Three proposed lower bounds for one electron and charges 1/2 and 1/2 at R = 1.2

In atomic units and in the continuum, h = −∇²/2 − 1/(2r₁) − 1/(2r₂), with the centres fixed 1.2 apart. E is its lowest level.
Test these claims.
(a) By Teller's theorem the total energy, with the repulsion (1/4)/1.2, is at least that of the separated parts, so E ≥ −1/8 − (1/4)/1.2.
(b) Each centre binds the electron by at most its own 1s energy, so E ≥ −1/8 − 1/8.
(c) The first atom has at least −1/8, and by Newton's theorem its cloud feels at most (1/2)/1.2 from the other centre, so E ≥ −1/8 − (1/2)/1.2.

Final and intermediate bounds are rounded outwards (lower ones down, upper ones up) unless marked otherwise, with their coefficients and those of P rounded in the safe direction. The gap comes from the printed bounds.

1. A bound that holds. Put ξ = (r₁ + r₂)/1.2, η = (r₂ − r₁)/1.2, x = η² and ψ = (ξ + c)^σ·e^(−pξ)P(x), with σ = 1.2/(2p) − 1. Then hψ/ψ + 2p²/1.2² = (GP/P − f)/(2r₁r₂), where y = 1/(ξ + c),
f = σ[2pc + σ + 1 − 2(p(c² − 1) + cσ)y + (σ − 1)(c² − 1)y²] and GP = (1 − x)(p²P − 2P′ − 4xP″) + 4xP′.
By Barta's inequality, P > 0 and GP ≥ P·max f prove that h is at least −2p²/R², with R the distance between the centres. P comes from the power series, and a polynomial is nonnegative on [0, 1] if its coefficients' running sums are.
At p = 0.55, σ = 1.2/1.1 − 1 ≈ 0.090909, and c = 0.94 gives f ≤ 0.1932 − 0.0038y + 0.0097y² ≤ 0.1939 for 0 < y ≤ 1/1.94.
P = 1 + 0.054x has GP − 0.1939P = 0.0006 + 0.0273644x − 0.016335x², with running sums 0.0006, 0.0279644, 0.0116294.
So E ≥ −2·0.55²/1.2² = −121/288 ≥ −0.4202.

2. A trial state. Take e^(−0.52ξ)Y with Y = 1 + 0.05η². The volume element is (ξ² − η²)dξ dη. So for charges Z₁ and Z₂ and a decay rate w in ξ, ⟨h⟩ = 2⟨w²(ξ² − 1) + (1 − η²)Y′²/Y² − R(Z₁ + Z₂)ξ − R(Z₁ − Z₂)η⟩/(R²⟨ξ² − η²⟩), with separate averages over ξ and η. The weight e^(−1.04ξ) on ξ > 1 gives ⟨ξ⟩ = 51/26 and ⟨ξ²⟩ = 1613/338. Also
Y² = 1 + 0.1η² + 0.0025η⁴ and (1 − η²)Y′² = 0.01η² − 0.01η⁴.
The weight Y² has mean 6203/6000 on |η| < 1, and gives ⟨η²⟩ = 14855/43421 and ⟨(1 − η²)Y′²/Y²⟩ = 8/6203. So
⟨h⟩ ≈ 2(0.52²·3.7722 + 0.0012897 − 1.2·1.9615)/(1.2²(4.7722 − 0.34212)), and ⟨h⟩ ≤ −0.4177.

3. The claims.
(a) comes to −0.3334 (rounded down), and is false: the trial state lies at least 0.0843 below it. Teller's theorem is about the Thomas–Fermi functional, not the Schrödinger equation.
(b) comes to −0.25, and is false: the trial state lies at least 0.1677 below it. Each 1s energy uses the whole kinetic energy, and h has it only once.
(c) comes to −0.5416 (rounded up). That's true, as E ≥ −0.4202, but the argument fails. Newton's theorem needs a spherical cloud, and the electron can move towards the other centre.

Result: −0.4202 ≤ E ≤ −0.4177. The gap is 0.60% of the trial state's total binding, 0.4177.